Matching powers in a factorization for a sextic potential in four dimensions

(a) A particle in four dimensions has H = −∇² + V with V = r⁶/4 − r⁴ − 4r² (ħ²/2m = 1). E₀ is its lowest energy with angular momentum ℓ = 2. Choose the factorization so as to cancel as much of V as possible. Does it give E₀ exactly?
(b) As in (a), with V = 4r⁶ − 4r⁴ − 19r².
(c) As in (a), with V = 9r⁶ − 6r⁴ − 29r².

Bounds are rounded outwards (lower ones down, upper ones up). Percentages come from the rounded numbers as printed.

(a) Writing ψ = r²Yf(r), with Y a spherical harmonic, makes f a radial function in 8 dimensions, with ∇²f = f″ + 7f′/r and weight r⁷.

For real W(r), integrating ‖f′ + Wf‖² by parts gives H = A†A + U, with A = d/dr + W and U = V + div W − W², where div W = W′ + 7W/r (it is enough to treat f that vanish near r = 0). As A†A ≥ 0, E₀ ≥ inf U, and a number lies under U if the difference can be written with no negative term. Take W = ar³ + br, and cancel the coefficients in U of
  r⁶: 1/4 − a² = 0, take a = 1/2
  r⁴: −2ab − 1 = −b − 1 = 0, so b = −1

With W = r³/2 − r,
  div W = 5r² − 8 and W² = r⁶/4 − r⁴ + r²
  U = −8
is constant. A annihilates χ = exp(−∫W), and χ = e^(r²/2 − r⁴/8) has finite energy. So E₀ = −8 exactly.

For comparison: take f = φ = r⁷ e^(−3r²/2), so that f′/φ = 7/r − 3r. Averaging over the normalized φ², ⟨rⁿ⁺²⟩/⟨rⁿ⟩ = (n + 22)/6, so ⟨1/r²⟩ = 3/10, ⟨r²⟩ = 11/3, ⟨r⁴⟩ = 44/3 and ⟨r⁶⟩ = 572/9. Then
  kinetic = ⟨9r² − 42 + 49/r²⟩ = 33 − 42 + 147/10 = 57/10
  potential = ⟨r⁶/4 − r⁴ − 4r²⟩ = 143/9 − 44/3 − 44/3 = −121/9
and E₀ ≤ 57/10 − 121/9 = −697/90 < −7.744. That is too high by 3.2% of the height above the bottom of the well (8.00).

(b) Take W = ar³ + br, and cancel the coefficients in U of
  r⁶: 4 − a² = 0, take a = 2
  r⁴: −2ab − 4 = −4b − 4 = 0, so b = −1

With W = 2r³ − r,
  div W = 20r² − 8 and W² = 4r⁶ − 4r⁴ + r²
  U = −8
is constant. A annihilates χ = exp(−∫W), and χ = e^(r²/2 − r⁴/2) has finite energy. So E₀ = −8 exactly.

For comparison: take f = φ = r⁴ e^(−5r²/2), so that f′/φ = 4/r − 5r. Averaging over the normalized φ², ⟨rⁿ⁺²⟩/⟨rⁿ⟩ = (n + 16)/10, so ⟨1/r²⟩ = 5/7, ⟨r²⟩ = 8/5, ⟨r⁴⟩ = 72/25 and ⟨r⁶⟩ = 144/25. Then
  kinetic = ⟨25r² − 40 + 16/r²⟩ = 40 − 40 + 80/7 = 80/7
  potential = ⟨4r⁶ − 4r⁴ − 19r²⟩ = 576/25 − 288/25 − 152/5 = −472/25
and E₀ ≤ 80/7 − 472/25 = −1304/175 < −7.45. That is too high by 3.4% of the height above the bottom of the well (16.3).

(c) Take W = ar³ + br, and cancel the coefficients in U of
  r⁶: 9 − a² = 0, take a = 3
  r⁴: −2ab − 6 = −6b − 6 = 0, so b = −1

With W = 3r³ − r,
  div W = 30r² − 8 and W² = 9r⁶ − 6r⁴ + r²
  U = −8
is constant. A annihilates χ = exp(−∫W), and χ = e^(r²/2 − 3r⁴/4) has finite energy. So E₀ = −8 exactly.

For comparison: take f = φ = r⁵ e^(−7r²/2), so that f′/φ = 5/r − 7r. Averaging over the normalized φ², ⟨rⁿ⁺²⟩/⟨rⁿ⟩ = (n + 18)/14, so ⟨1/r²⟩ = 7/8, ⟨r²⟩ = 9/7, ⟨r⁴⟩ = 90/49 and ⟨r⁶⟩ = 990/343. Then
  kinetic = ⟨49r² − 70 + 25/r²⟩ = 63 − 70 + 175/8 = 119/8
  potential = ⟨9r⁶ − 6r⁴ − 29r²⟩ = 8910/343 − 540/49 − 261/7 = −7659/343
and E₀ ≤ 119/8 − 7659/343 = −20455/2744 < −7.45. That is too high by 2.7% of the height above the bottom of the well (20.1).